A ladder of bounds on the lowest ¹Σ⁺, ³Σ⁺ and ³Π levels of BeLiHe⁷⁺ (line with spacings R and 3R/2, R = 0.8 bohr)

Two electrons move in the continuum around fixed nuclei: Li, Be and He lie on a line in that order, with spacings R and 3R/2, where R = 0.8. In atomic units Ĥ = h₁ + h₂ + 1/r₁₂, with h = −∇²/2 − 3/r_Li − 4/r_Be − 2/r_He. Energies omit the nuclear repulsion, 12/0.8 + 8/1.2 + 6/2 ≈ 24.667. The point group is C∞v, of whose rotations about the z axis only multiples of 45° are used to sort the states. In each of the sectors ¹Σ⁺ (totally symmetric), ³Σ⁺ and ³Π (transforming like x), the levels are E₀ ≤ E₁ ≤ …, with each multiplet counted once. Enclose E₀.

Bounds are rounded outwards (lower ones and ρ down, upper ones up). Percentage gaps come from the printed numbers.

The simplest bound unites the centres. With the hydrogen-like g_A = −∇²/2 − 9/r_A, h = (1/3)g_Li + (4/9)g_Be + (2/9)g_He, so dropping the repulsion and filling each g's shells gives at least −81 for singlets (1s²) and −50.625 for triplets (1s 2s). The states of h below −2.93 are counted by the eigenvalues above 1 of its Birman–Schwinger kernel. Expanding that in 1518 Sturmians, with a bound on the rest, shows that eigenvalue number 16 is at most 0.958, so there are only 15: 7×σ + 3×π + δ. Gaussian orbitals |i⟩ approximate those, and 2×π + 4×σ more, marked °, allow for correlation. Bounds on their residuals prove h ≥ Σ eᵢ|i⟩⟨i| − 2.93(1 − P), where P projects on all 23. These are the main ones used below, with their radius about the centre of charge, their mean inverse distance from each kind of centre (which shows where they sit) and their e:

orbital | √⟨r²⟩ | ⟨1/r_Li⟩ | ⟨1/r_Be⟩ | ⟨1/r_He⟩ | e
1σ | 0.466 | 1.53 | 3.79 | 0.78 | −13.627
2σ | 0.875 | 2.98 | 1.69 | 0.62 | −9.436
3σ | 1.20 | 0.69 | 1.16 | 2.05 | −6.759
1π | 0.986 | 1.07 | 1.31 | 0.68 | −6.146
4σ | 1.4 | 0.91 | 0.99 | 0.83 | −4.814
2π | 1.4 | 0.84 | 0.83 | 0.77 | −4.153
5σ | 1.7 | 1.02 | 0.93 | 0.57 | −4.010
3π | 2.0 | 0.62 | 0.74 | 0.51 | −3.294
4π° | 1.3 | 1.58 | 1.11 | 0.61 | −2.107

¹Σ⁺ has 11·12/2 (σ⊗σ) + 5·6/2 (π⊗π) + 1·2/2 (δ⊗δ) = 82 configurations. ³Σ⁺ has 11·10/2 (σ⊗σ) + 5·4/2 (π⊗π) = 65 configurations. ³Π has 11·5 (σ⊗π) + 5·1 (π⊗δ) = 60 configurations. Without repulsion a configuration has its bare energy, the sum of its e. A state with an electron outside P is only known to lie above −13.627 − 2.93 = −16.557, a ceiling on every bound from these orbitals. Bazley's projection restores part of the repulsion: by Cauchy–Schwarz, 1/r₁₂ is at least the operator that is (Q r₁₂ Q)⁻¹ on a set Q of configurations and 0 elsewhere, so that replacement lowers every level.

Alone in Q, a configuration is lifted by 1/⟨r₁₂⟩, which is less than its true ⟨1/r₁₂⟩, while the others stay at their bare energies. The lowest few are:

sector | configuration | bare | ⟨r₁₂⟩ | bare + 1/⟨r₁₂⟩ | ⟨1/r₁₂⟩
¹Σ⁺ | (1σ)² | −13.627 − 13.627 = −27.254 | 0.5760 | −25.52 | 2.37
¹Σ⁺ | 1σ 2σ | −13.627 − 9.436 = −23.063 | 0.7562 | −21.74 | 1.82
¹Σ⁺ | 1σ 3σ | −13.627 − 6.759 = −20.386 | 1.258 | −19.59 | 1.06
¹Σ⁺ | (2σ)² | −9.436 − 9.436 = −18.872 | 0.8033 | −17.63 | 1.82
³Σ⁺ | 1σ 2σ | −13.627 − 9.436 = −23.063 | 0.9590 | −22.02 | 1.19
³Σ⁺ | 1σ 3σ | −13.627 − 6.759 = −20.386 | 1.284 | −19.61 | 0.893
³Σ⁺ | 1σ 4σ | −13.627 − 4.814 = −18.441 | 1.350 | −17.70 | 0.858
³Σ⁺ | 1σ 5σ | −13.627 − 4.010 = −17.637 | 1.555 | −16.99 | 0.812
³Π | 1σ 1π | −13.627 − 6.146 = −19.773 | 1.042 | −18.81 | 1.13
³Π | 1σ 2π | −13.627 − 4.153 = −17.780 | 1.431 | −17.08 | 0.812
³Π | 1σ 3π | −13.627 − 3.294 = −16.921 | 1.915 | −16.40 | 0.665
³Π | 1σ 4π° | −13.627 − 2.107 = −15.734 | 1.219 | −14.91 | 1.08

With Q made of all configurations of the lowest orbitals (16 s in all), each sector's first two levels are bounded as follows:

orbitals | size of Q in ¹Σ⁺ | E₀ ≥ | E₁ ≥ | size of Q in ³Σ⁺ | E₀ ≥ | E₁ ≥ | size of Q in ³Π | E₀ ≥ | E₁ ≥
1 | 1 | −25.518 | −23.063 | 0 | −23.063 | −20.386 | 0 | −19.773 | −17.780
2 | 3 | −25.459 | −21.665 | 1 | −22.021 | −20.386 | 0 | −19.773 | −17.780
3 | 6 | −25.421 | −21.659 | 3 | −22.007 | −19.595 | 0 | −19.773 | −17.780
5 | 7 | −25.410 | −21.659 | 3 | −22.007 | −19.595 | 3 | −18.808 | −17.780
8 | 13 | −25.389 | −21.645 | 7 | −22.001 | −19.593 | 8 | −18.796 | −17.079
15 | 35 | −25.362 | −21.596 | 24 | −21.973 | −19.562 | 24 | −18.760 | −17.075
19 | 56 | −25.322 | −21.539 | 42 | −21.939 | −19.552 | 40 | −18.751 | −17.037
23 | 82 | −25.212 | −21.449 | 65 | −21.916 | −19.532 | 60 | −18.709 | −17.034

For a normalized ψ of K symmetrized correlated Gaussians, λ = ⟨Ĥ⟩ is an upper bound and r = (Ĥ − λ)ψ is the residual. If λ < ρ ≤ E₁, then (Ĥ − E₀)(Ĥ − ρ) ≥ 0, which gives Temple's E₀ ≥ λ − ‖r‖²/(ρ − λ). Even with half its kinetic energy, h is certified to stay above −24. So with T the electrons' kinetic energy and any s > 0, Ĥ + c ≥ (T + s)/2 for c = 48 + s/2. Dividing the product by Ĥ + c discounts the residual's short wavelengths, and gives the weighted bound E₀ ≥ λ − μ(ρ + c)/(ρ − λ) for a certified μ ≥ 2⟨r|(T + s)⁻¹|r⟩. Both norms are rounded up far enough to cover the rounding of λ.

¹Σ⁺ has ρ = −21.449, s = 10 and c = 53:

K | λ | ‖r‖² | μ | Temple's bound | weighted bound | seconds
4 | −24.772 | 85.9 | 0.449 | −50.7 | −29.036 | 0.1
8 | −24.970 | 58.9 | 0.147 | −41.7 | −26.288 | 0.3
16 | −25.025 | 32.3 | 0.0424 | −34.06 | −25.400 | 0.7
32 | −25.0416 | 18.7 | 0.00672 | −30.25 | −25.1007 | 1.7
64 | −25.04411 | 6.31 | 0.000770 | −26.80 | −25.05087 | 4.6
128 | −25.044386 | 2.29 | 6.61×10⁻⁵ | −25.682 | −25.044967 | 13
256 | −25.0444085 | 1.19 | 6.22×10⁻⁶ | −25.376 | −25.0444631 | 47

In the last row ρ − λ = 3.5954085, so the weighted bound subtracts 6.22×10⁻⁶·31.551/3.5954085 ≤ 0.0000546.

³Σ⁺ has ρ = −19.532, s = 10 and c = 53:

K | λ | ‖r‖² | μ | Temple's bound | weighted bound | seconds
4 | −21.585 | 82.8 | 0.462 | −62.0 | −29.117 | 0.2
8 | −21.784 | 56.7 | 0.171 | −47.0 | −24.326 | 0.4
16 | −21.869 | 40.0 | 0.0528 | −39.0 | −22.626 | 0.9
32 | −21.890 | 20.3 | 0.00987 | −30.50 | −22.031 | 2.2
64 | −21.8945 | 6.70 | 0.00120 | −24.74 | −21.9115 | 5.3
128 | −21.89494 | 2.68 | 0.000105 | −23.03 | −21.89643 | 15
256 | −21.894972 | 1.06 | 1.57×10⁻⁵ | −22.344 | −21.895195 | 47

In the last row ρ − λ = 2.362972, so the weighted bound subtracts 1.57×10⁻⁵·33.468/2.362972 ≤ 0.000223.

³Π has ρ = −17.034, s = 10 and c = 53 (its Gaussians also reach ³Φ, which Bazley's bound puts above −16.557):

K | λ | ‖r‖² | μ | Temple's bound | weighted bound | seconds
4 | −18.471 | 51.8 | 0.285 | −54.6 | −25.605 | 0.3
8 | −18.610 | 32.5 | 0.0870 | −39.3 | −20.596 | 0.6
16 | −18.666 | 23.9 | 0.0302 | −33.4 | −19.332 | 1.6
32 | −18.679 | 10.4 | 0.00544 | −25.01 | −18.798 | 3.6
64 | −18.6816 | 4.06 | 0.000991 | −21.15 | −18.7033 | 8.2
128 | −18.68196 | 1.85 | 0.000173 | −19.81 | −18.68574 | 22
256 | −18.682025 | 0.916 | 4.44×10⁻⁵ | −19.238 | −18.682994 | 68

In the last row ρ − λ = 1.648025, so the weighted bound subtracts 4.44×10⁻⁵·35.966/1.648025 ≤ 0.000969.

Here are the lower bounds together. In brackets is each one's gap to the best upper bound, relative to the ionization energy (the ion's ground energy, from a separate trial function, less this level's upper bound: −13.625 + 25.044 = 11.419 for ¹Σ⁺, −13.625 + 21.894 = 8.269 for ³Σ⁺, −13.625 + 18.682 = 5.057 for ³Π).

method | ¹Σ⁺ | ³Σ⁺ | ³Π
united centres | −81 (490%) | −50.625 (347%) | −50.625 (632%)
bare | −27.254 (19%) | −23.063 (14%) | −19.773 (22%)
Bazley, one configuration | −25.518 (4.1%) | −22.021 (1.5%) | −18.814 (2.6%)
Bazley, 23 orbitals | −25.212 (1.5%) | −21.916 (0.25%) | −18.709 (0.53%)
Temple | −25.376 (2.9%) | −22.344 (5.4%) | −19.238 (11%)
weighted | −25.0444631 (0.00048%) | −21.895195 (0.0027%) | −18.682994 (0.019%)
E₀ ∈ | [−25.0444631, −25.0444085] | [−21.895195, −21.894972] | [−18.682994, −18.682025]

³Σ⁺ − ¹Σ⁺ is in [3.1492135, 3.1494911], and the first row whose bound on ³Σ⁺ proves that order is "bare". ³Π − ¹Σ⁺ is in [6.3614145, 6.3624381], and the first row whose bound on ³Π proves that order is "bare". Adding at least 24.666 for the centres puts ¹Σ⁺ above −0.379, at least 13.218 above separated ground-state Be²⁺ + Li³⁺ + He²⁺ (at most −(4 − 5/16)² ≤ −13.597, by a screened 1s² trial function). Adding at least 24.666 for the centres puts ³Σ⁺ above 2.770, at least 15.270 above separated ground-state Be³⁺ + Li²⁺ + He²⁺ (−8 − 9/2 = −12.5). The lowest triplet is ³Σ⁺, as the same methods give ³Π ≥ −18.682994 and at least −16.557 in every other sector. The last trial functions have these means, which are not bounds (Σ runs over the electrons, and equivalent centres are averaged):

state | kinetic energy | r₁₂ | 1/r₁₂ | Σ1/r_Li | Σ1/r_Be | Σ1/r_He
¹Σ⁺ | 13.397 | 0.654 | 2.048 | 3.269 | 6.904 | 1.534
³Σ⁺ | 14.668 | 0.992 | 1.144 | 4.455 | 5.378 | 1.414
³Π | 10.618 | 1.12 | 1.048 | 2.567 | 4.939 | 1.446